Bounds on the spin states of a linear bridge between formally e_g² and e_g³ ions

The cluster has five orbitals and seven electrons, with model parameters in eV:
- ions A and B: orbitals z² and x²−y² at ε = −5, with x²−y² raised by 0.3; U = 3, J = 0.5
- ligand L: orbital z at ε = −4; U = 4
Each atom has Σ εᵢnᵢ + U Σ nᵢ↑nᵢ↓, plus Kanamori's (U − 5J/2)nᵢnⱼ − 2J Sᵢ·Sⱼ + J(c†ᵢ↑c†ᵢ↓cⱼ↓cⱼ↑ + h.c.) for each pair of its orbitals. The hopping −t Σσ (c†ᵢσ cⱼσ + h.c.) has t = 0.8 for A(z²)–L(z) and B(z²)–L(z).

E(S) is this finite model's lowest energy with total spin S, measured from −20.4 eV, the rounded minimum without hopping. Which spin is lowest, and how much of the Hilbert space does a proof need?

Bounds are rounded outwards (lower ones down, upper ones up). Unless stated otherwise, differences and percentages come from the printed numbers, and those marked ≤ are rounded up.

Write n(s) for an atom with n electrons and spin s. The atomic multiplets used below are
- A and B: 2(1) at −8.2; 2(0) at −7.2; 3(1/2) at −8.2
- L: 1(1/2) at −4; 2(0) at −4

Sort the states of spin S into classes by the multiplet on each atom, merging classes that differ by a symmetry of the bond pattern. If a state's parts have lengths xₖ, then ⟨H⟩ ≥ Σ fₖxₖ² − 2Σ τₖₗxₖxₗ, where fₖ is class k's atomic energy and τₖₗ, for l < k, is the norm of the hopping between two classes. So this comparison matrix's lowest eigenvalue bounds E(S) from below. H also conserves the parity of the electron count in each of {A(z²), L(z), B(z²)}, A(x²−y²) and B(x²−y²), so each parity sector can have its own matrix, and E(S) is at least the least of their bounds. Numerically a lowest state lies in (odd, odd, odd) for S = 1/2 and 3/2. There the matrix has three classes for S = 1/2 and two classes for S = 3/2.

class | A L B | f | τ to earlier rows, S = 1/2 | τ to earlier rows, S = 3/2 | x² at the bound, S = 3/2 | true weight
1 | 3(1/2) 1(1/2) 3(1/2) | 0 | – | – | 0.500 | 0.500
2 | 3(1/2) 2(0) 2(1) | 0 | 0.980 to 1 | 1.13 to 1 | 0.500 | 0.500
3 | 3(1/2) 2(0) 2(0) | 1 | 0.980 to 1 | no such state | – | –

With their entries unrounded, the matrices' lowest eigenvalues are at least −1.2197 and −1.1314. Next, keep all states below a cut in f. Alone they give an upper bound. Keeping their coupling to the rest, whose own block is replaced by floors from its comparison matrix, gives a lower bound. For S = 3/2 the cuts keep 8 and 10 of 10 states. The last row is a verified diagonalization, and the others took 0.09 s in all.

method | E(1/2) | E(3/2)
classes by charge alone | ≥ −1.679 | ≥ −1.242
classes by multiplet | ≥ −1.220 | ≥ −1.132
classes by multiplet and parity | ≥ −1.220 | ≥ −1.132
cut at 1 eV | [−1.114, −0.979] | [−1.132, −1.131]
cut at 3 eV | [−1.061, −1.060] | [−1.132, −1.131]
all states | [−1.0606, −1.0605] | [−1.1314, −1.1313]

For S = 3/2 the multiplet bound in the sector shown is tight to 10⁻⁶ eV before rounding. The ground state is a quartet, and the doublet is 70.7 to 70.9 meV higher. Given its upper bound, the rows down to the cut at 1 eV already exclude the other spin shown. Comparing the bounds by multiplet and parity with each other would wrongly favour S = 1/2.

With every hopping scaled, the bound by multiplet and parity and a numerical eigenvector give these brackets.

factor | E(1/2) | E(3/2) | width/|E(3/2)|
0.25 | [−0.270, −0.253] | [−0.28285, −0.28284] | ≤0.01%
0.5 | [−0.573, −0.516] | [−0.56569, −0.56568] | ≤0.01%
1.5 | [−2.183, −1.891] | [−1.69706, −1.69705] | ≤0.01%
2 | [−3.228, −2.844] | [−2.26275, −2.26274] | ≤0.01%